A waveguide of width 4 with three bulges

x | 0 | 4 | 6 | 7 | 9 | 13 | 16 | 20 | 22 | 25 | 28 | 31 | 37
ceiling | 4 | 2 | 3 | 4 | 3 | 5 | 4 | 6 | 8 | 5 | 4 | 5 | 4
floor | 0 | 0 | 0 | 0 | 0 | 0 | 0 | 0 | 0 | 0 | 0 | 0 | 0

Two hard walls run straight between these heights, and level beyond them. Bound the eigenvalues λₙ of −∇² below the continuum.

Bounds are rounded outwards (lower ones down, upper ones up), and all levels with the potential V are rounded down. Gaps and percentages come from the printed numbers.

The continuum's edge is π²/16 = 0.6168503. A cross-section of width w costs at least V = π²/w², so the lowest level of −f″ + Vf is a lower bound. Trial states f(x) times the local transverse ground state instead see W = V + (π²(a² + ab + b²)/3 + (a − b)²/4)/w², where a and b are the floor's and ceiling's slopes. So every level of −f″ + Wf is an upper bound (Born–Huang).

x | w | a, b | Ww²
0 to 4 | 4 to 2 | 0, −1/2 | 13π²/12 + 1/16 = 10.75
4 to 6 | 2 to 3 | 0, 1/2 | 13π²/12 + 1/16 = 10.75
6 to 7 | 3 to 4 | 0, 1 | 4π²/3 + 1/4 = 13.41
7 to 9 | 4 to 3 | 0, −1/2 | 13π²/12 + 1/16 = 10.75
9 to 13 | 3 to 5 | 0, 1/2 | 13π²/12 + 1/16 = 10.75
13 to 16 | 5 to 4 | 0, −1/3 | 28π²/27 + 1/36 = 10.26
16 to 20 | 4 to 6 | 0, 1/2 | 13π²/12 + 1/16 = 10.75
20 to 22 | 6 to 8 | 0, 1 | 4π²/3 + 1/4 = 13.41
22 to 25 | 8 to 5 | 0, −1 | 4π²/3 + 1/4 = 13.41
25 to 28 | 5 to 4 | 0, −1/3 | 28π²/27 + 1/36 = 10.26
28 to 31 | 4 to 5 | 0, 1/3 | 28π²/27 + 1/36 = 10.26
31 to 37 | 5 to 4 | 0, −1/6 | 109π²/108 + 1/144 = 9.968

At the energy edge − κ², the solution that decays on the left starts with f′/f = κ. By Sturm, a level lies lower exactly if f has a node or ends with f′/f < −κ. In unit steps, integrate with each step's least V at κ = 0.58, and with its largest W at κ = 0.44. The integration carries unrounded values.

to x | w there | least V | f′/f | largest W | f′/f
1 | 7/2 | 0.617 | 0.580 | 0.878 | 0.604
2 | 3 | 0.806 | 0.688 | 1.195 | 0.824
3 | 5/2 | 1.097 | 0.864 | 1.721 | 1.102
4 | 2 | 1.579 | 1.108 | 2.689 | 1.482
5 | 5/2 | 1.579 | 1.136 | 2.689 | 1.504
6 | 3 | 1.097 | 0.938 | 1.721 | 1.172
7 | 4 | 0.617 | 0.673 | 1.490 | 1.049
8 | 7/2 | 0.617 | 0.608 | 0.878 | 0.755
9 | 3 | 0.806 | 0.695 | 1.195 | 0.856
10 | 7/2 | 0.806 | 0.718 | 1.195 | 0.875
11 | 4 | 0.617 | 0.620 | 0.878 | 0.721
12 | 9/2 | 0.487 | 0.515 | 0.672 | 0.571
13 | 5 | 0.395 | 0.418 | 0.531 | 0.435
14 | 14/3 | 0.395 | 0.376 | 0.471 | 0.338
15 | 13/3 | 0.453 | 0.398 | 0.547 | 0.344
16 | 4 | 0.526 | 0.457 | 0.641 | 0.415
17 | 9/2 | 0.487 | 0.456 | 0.672 | 0.466
18 | 5 | 0.395 | 0.393 | 0.531 | 0.393
19 | 11/2 | 0.326 | 0.316 | 0.430 | 0.287
20 | 6 | 0.274 | 0.235 | 0.356 | 0.169
21 | 7 | 0.201 | 0.124 | 0.372 | 0.100
22 | 8 | 0.154 | −0.007 | 0.274 | −0.052
23 | 7 | 0.154 | −0.140 | 0.274 | −0.222
24 | 6 | 0.201 | −0.258 | 0.372 | −0.353
25 | 5 | 0.274 | −0.356 | 0.536 | −0.371
26 | 14/3 | 0.395 | −0.375 | 0.471 | −0.509
27 | 13/3 | 0.453 | −0.328 | 0.547 | −0.765
28 | 4 | 0.526 | −0.145 | 0.641 | −1.959
29 | 13/3 | 0.526 | 0.095 | 0.641 | node
30 | 14/3 | 0.453 | 0.237 | 0.547 | –
31 | 5 | 0.395 | 0.283 | 0.471 | –
32 | 29/6 | 0.395 | 0.309 | 0.427 | –
33 | 14/3 | 0.422 | 0.343 | 0.458 | –
34 | 9/2 | 0.453 | 0.382 | 0.492 | –
35 | 13/3 | 0.487 | 0.424 | 0.531 | –
36 | 25/6 | 0.526 | 0.468 | 0.574 | –
37 | 4 | 0.568 | 0.512 | 0.623 | –

The first ends above −0.58 with no node, so no level is below 0.2804. The second has a node, so λ₁ ≤ 0.4233. These and finer steps give these levels, where with V only the first is a bound:

step | levels with V | with W
1 | 0.2822, 0.4688, 0.5083, 0.5801 | 0.4209, 0.5464, 0.6168420
1/4 | 0.3027, 0.4933, 0.5306, 0.6066 | 0.3845, 0.5264, 0.5833
1/32 | 0.3094, 0.5003, 0.5379, 0.61424 | 0.3751, 0.5205, 0.5736

Cutting off a lead 1.5 widths down with a Robin wall of coefficient κ leaves a tail that costs at least its threshold minus κ². So λₙ is at least the smaller of that and the cut region's n-th level, which finite elements bound by Lehmann–Goerisch. The same functions, with tails that decay at the rate κ, give upper bounds. Binding is the edge minus the upper bound.

n | κ | lower | upper | binding/edge | gap/binding
1 | 0.5226 | 0.343684 | 0.343685 | 44.3% | 0.00037%
2 | 0.3209 | 0.513833 | 0.513837 | 16.7% | 0.0039%
3 | 0.2432 | 0.557656 | 0.557661 | 9.60% | 0.0084%

Neumann cuts at x = 0 and 37 leave level 4 at or above 0.6299, so exactly three levels lie below the edge. Of the binding energies of the first three, in steps of 1/32, V gives 113%, 113% and 133%, and W gives 88%, 94% and 73%. The stepped V also has one spurious level.